Local energies for the Bose–Hubbard model on a square antiprism

The bonds ⟨ij⟩ are 1–2, 1–3, 1–7, 1–8, 2–3, 2–4, 2–8, 3–4, 3–5, 4–5, 4–6, 5–6, 5–7, 6–7, 6–8, 7–8. N bosons have H = −Σ t(bᵢ†bⱼ + bⱼ†bᵢ) + Σ U nᵢ(nᵢ − 1)/2. Enclose the lowest eigenvalue E₀ for
  (a) N = 3; t = 1; U = 4
  (b) N = 3; t = 2; U = 1

Bounds are rounded outwards (lower ones down, upper ones up). Percentages come from the rounded numbers as printed.

(a) Use the symmetric wavefunction ψ of the N positions, labelled by the sites' occupations. A hop from a site with n bosons then carries a factor n. No off-diagonal element is positive, so by Perron–Frobenius some ground state is nonnegative and has every symmetry. Up to the site permutations (1 2 3 4 5 6 7 8) and (1 3)(4 8)(5 7), the amplitudes (with their weights) are ψ₁ on 30000000 (8), ψ₂ on 21000000 (48), ψ₃ on 20100000 (48), ψ₄ on 20010000 (48), ψ₅ on 20001000 (24), ψ₆ on 11100000 (48), ψ₇ on 11010000 (96), ψ₈ on 11001000 (96), ψ₉ on 10101000 (48), ψ₁₀ on 10100100 (48). The weight w counts the configurations that share an amplitude, times N!/Π nᵢ!. H is symmetric for the squared norm Σ wψ², and ⟨H⟩ = Σ wψ(Hψ)/Σ wψ². On the amplitudes, H acts as
  (Hψ)₁ = 12ψ₁ − 6ψ₂ − 6ψ₃
  (Hψ)₂ = −ψ₁ + ψ₂ − ψ₃ − ψ₄ − 4ψ₆ − 2ψ₇
  (Hψ)₃ = −ψ₁ − ψ₂ + 2ψ₃ − ψ₄ − ψ₅ − 2ψ₆ − 2ψ₇ − 2ψ₉
  (Hψ)₄ = −ψ₂ − ψ₃ + 3ψ₄ − ψ₅ − 4ψ₇ − 2ψ₈ − 2ψ₁₀
  (Hψ)₅ = −2ψ₃ − 2ψ₄ + 4ψ₅ − 4ψ₈ − 4ψ₉
  (Hψ)₆ = −4ψ₂ − 2ψ₃ − 4ψ₇ − 2ψ₈
  (Hψ)₇ = −ψ₂ − ψ₃ − 2ψ₄ − 2ψ₆ − ψ₇ − 3ψ₈ − ψ₉ − ψ₁₀
  (Hψ)₈ = −ψ₄ − ψ₅ − ψ₆ − 3ψ₇ − 3ψ₈ − ψ₉ − 2ψ₁₀
  (Hψ)₉ = −2ψ₃ − 2ψ₅ − 2ψ₇ − 2ψ₈ − 2ψ₉ − 2ψ₁₀
  (Hψ)₁₀ = −2ψ₄ − 2ψ₇ − 4ψ₈ − 2ψ₉ − 2ψ₁₀
The row sums are 0, −8, −8, −8, −8, −12, −12, −12, −12, −12, so E₀ ≥ −12 (Gershgorin).

For any positive ψ, the lowest level is a weighted average of the entry-by-entry ratios Hψ/ψ, as the overlap of ψ with that nonnegative ground state shows. So the least ratio is a lower bound (Barta), while ⟨H⟩ is an upper bound. ψ = (2, 3, 3, 3, 3, 4, 4, 4, 4, 4) gives Hψ = (−12, −29, −29, −32, −32, −42, −44, −46, −44, −46), with ratios of about −6, −9.67, −9.67, −10.67, −10.67, −10.5, −11, −11.5, −11, −11.5. The least gives E₀ ≥ −23/2 = −11.5, and ⟨H⟩ = (−192 − 4176 − 4176 − 4608 − 2304 − 8064 − 16896 − 17664 − 8448 − 8832)/(32 + 432 + 432 + 432 + 216 + 768 + 1536 + 1536 + 768 + 768) = −1884/173 ≤ −10.8901.

ψ = (6, 10, 10, 11, 11, 14, 15, 16, 15, 16) gives Hψ = (−48, −103, −106, −122, −122, −152, −164, −176, −166, −178), with ratios of about −8, −10.3, −10.6, −11.09, −11.09, −10.86, −10.93, −11, −11.07, −11.125. The least gives E₀ ≥ −89/8 = −11.125, and ⟨H⟩ = (−2304 − 49440 − 50880 − 64416 − 32208 − 102144 − 236160 − 270336 − 119520 − 136704)/(288 + 4800 + 4800 + 5808 + 2904 + 9408 + 21600 + 24576 + 10800 + 12288) = −6334/579 ≤ −10.9395.

Hence −11.125 ≤ E₀ ≤ −10.9395, a gap of 1.7% of the trial energy's depth below the best unsymmetrized configuration (at 0). Numerically (uncertified) E₀ ≈ −10.9462, so the lower bound has 96% of the slack.

(b) Now
  (Hψ)₁ = 3ψ₁ − 12ψ₂ − 12ψ₃
  (Hψ)₂ = −2ψ₁ − 5ψ₂ − 2ψ₃ − 2ψ₄ − 8ψ₆ − 4ψ₇
  (Hψ)₃ = −2ψ₁ − 2ψ₂ − 3ψ₃ − 2ψ₄ − 2ψ₅ − 4ψ₆ − 4ψ₇ − 4ψ₉
  (Hψ)₄ = −2ψ₂ − 2ψ₃ − ψ₄ − 2ψ₅ − 8ψ₇ − 4ψ₈ − 4ψ₁₀
  (Hψ)₅ = −4ψ₃ − 4ψ₄ + ψ₅ − 8ψ₈ − 8ψ₉
  (Hψ)₆ = −8ψ₂ − 4ψ₃ − 8ψ₇ − 4ψ₈
  (Hψ)₇ = −2ψ₂ − 2ψ₃ − 4ψ₄ − 4ψ₆ − 2ψ₇ − 6ψ₈ − 2ψ₉ − 2ψ₁₀
  (Hψ)₈ = −2ψ₄ − 2ψ₅ − 2ψ₆ − 6ψ₇ − 6ψ₈ − 2ψ₉ − 4ψ₁₀
  (Hψ)₉ = −4ψ₃ − 4ψ₅ − 4ψ₇ − 4ψ₈ − 4ψ₉ − 4ψ₁₀
  (Hψ)₁₀ = −4ψ₄ − 4ψ₇ − 8ψ₈ − 4ψ₉ − 4ψ₁₀
The row sums are −21, −23, −23, −23, −23, −24, −24, −24, −24, −24, so E₀ ≥ −24.

ψ = (65, 72, 72, 74, 74, 76, 77, 78, 77, 78) gives Hψ = (−1533, −1698, −1706, −1750, −1750, −1792, −1820, −1844, −1824, −1848), with ratios of about −23.58, −23.58, −23.69, −23.65, −23.65, −23.58, −23.64, −23.64, −23.69, −23.69. The least gives E₀ ≥ −853/36 ≥ −23.6945, and ⟨H⟩ = (−797160 − 5868288 − 5895936 − 6216000 − 3108000 − 6537216 − 13453440 − 13807872 − 6741504 − 6918912)/(33800 + 248832 + 248832 + 262848 + 131424 + 277248 + 569184 + 584064 + 284592 + 292032) ≤ −23.6439.

Hence −23.6945 ≤ E₀ ≤ −23.6439, a gap of 0.21% of the trial energy's depth below the best unsymmetrized configuration (at 0). Numerically E₀ ≈ −23.6441, so the lower bound has over 99% of the slack.